Quantum Max Cut on a closed ladder of 5 rungs with crossed diagonals, with weights

On 10 qubits, hᵢⱼ = (1 − SWAPᵢⱼ)/2 projects on a singlet. Bound the top eigenvalue λ of Σ w hᵢⱼ over the 25 edges:
w = 3 on 1–2, 1–10, 2–3, 3–9, 4–8, 4–10, 5–6, 5–9, 6–7, 7–8
w = 2 on 1–5, 1–6, 1–7, 2–6, 2–7, 2–8, 3–4, 3–7, 3–8, 4–5, 4–9, 5–10, 6–10, 8–9, 9–10

Bounds are rounded outwards (lower ones down, upper ones up). Percentages come from the printed bounds, and the share of λ that the matching achieves is rounded down.

Any state's score bounds λ from below. A maximum cut, {1,3,6,8,10} | {2,4,5,7,9}, misses 1–6, 1–10, 2–7, 3–8, 4–5, 4–9, 5–9, 6–10, and scores 42/2 as a product state. Singlets on the matching 1–10, 2–3, 4–8, 5–9, 6–7 leave 1/4 on the other edges, and score 15 + 45/4 = 26.25.

From above, a star of d edges has Σh ≤ (d+1)/2, so the positive parts of 2⟨h⟩ − 1 form a fractional matching. Its dual, yᵢ + yⱼ ≥ w with y = 2 on {2,6,8,9,10} and 1 on {1,3,4,5,7}, gives λ ≤ (60 + 15)/2 = 37.5.

Squares of Hermitian operators are nonnegative, and expand by h² = h and {hᵢⱼ, hᵢₖ} = (hᵢⱼ + hᵢₖ − hⱼₖ)/2. Images are under the 20 symmetries generated by (1 5)(2 9)(4 7)(6 10), (1 7 3 4 5)(2 8 9 10 6) and (1 2 3 9 5 6 7 8 4 10).
  (4 − 2(h₁,₂ + h₁,₁₀) − (h₁,₅ + h₁,₆ + h₁,₇))² = 16 − 7(h₁,₂ + h₁,₁₀) − 4(h₁,₅ + h₁,₆ + h₁,₇) − (h₂,₅ + h₂,₆ + h₂,₇ + h₅,₁₀ + h₆,₁₀ + h₇,₁₀) − 2h₂,₁₀ − 0.5(h₅,₆ + h₅,₇ + h₆,₇), weight 1, 10 images
The weighted sum is ≥ 0, with constant 10×16 = 160. Dropping non-edges, each coefficient of −h should reach 5w:
  10 edges like 1–2: 2×7 + 2×0.5 = 15
  10 edges like 1–5: 2×4 + 2×1 = 10
  1–6, 2–7, 3–8, 4–9, 5–10: 2×4 + 4×1 = 12
So λ ≤ 160/5 = 32.

Diagonalization certifies 28.9862 ≤ λ ≤ 28.9863. Measured from the lower end, the stars are 29% off and these squares 10%. At level k of a hierarchy, a semidefinite program finds the best sum of squares of degree-k polynomials in Paulis or swaps:
  Pauli level 1 (5 moments): λ ≤ 37.8382, 31% off
  swap level 1 (51 moments): λ ≤ 29.4171, 1.5% off
  Pauli level 2 (51 moments): λ ≤ 29.0794, 0.32% off
  swap level 1 plus products of two edges (275 moments, 0.8 s): λ ≤ 28.9863, <0.001% off

Uncertified ⟨h⟩ at swap level 1 (in brackets, the top eigenstate), for one edge of each symmetry class: 0.65 (0.60) on 1–2, 0.47 (0.54) on 1–5, 0.05 (0.01) on 1–6.

Total spin 5 scores 0. For each lower total spin S, the top eigenvalue, and its bound from swap level 1 with ⟨hS²⟩ = S(S+1)⟨h⟩ imposed:
  S = 4, irrep [9,1], dimension 10 − 1 = 9: x/2 ≈ 9.045, where x² − 25x + 125 = 0; bound 9.379
  S = 3, irrep [8,2], dimension 45 − 10 = 35: 16.597; bound 17.514
  S = 2, irrep [7,3], dimension 120 − 45 = 75: 22.561; bound 23.627
  S = 1, irrep [6,4], dimension 210 − 120 = 90: 26.800; bound 27.654
  S = 0, irrep [5,5], dimension 252 − 210 = 42: x/2 ≈ 28.986, where x⁴ − 158x³ + 8936x² − 211400x + 1712000 = 0; bound 29.408
Only S = 0 has a bound reaching λ.

By the printed squares alone, the matching achieves 26.25/32 ≥ 82.0% of λ.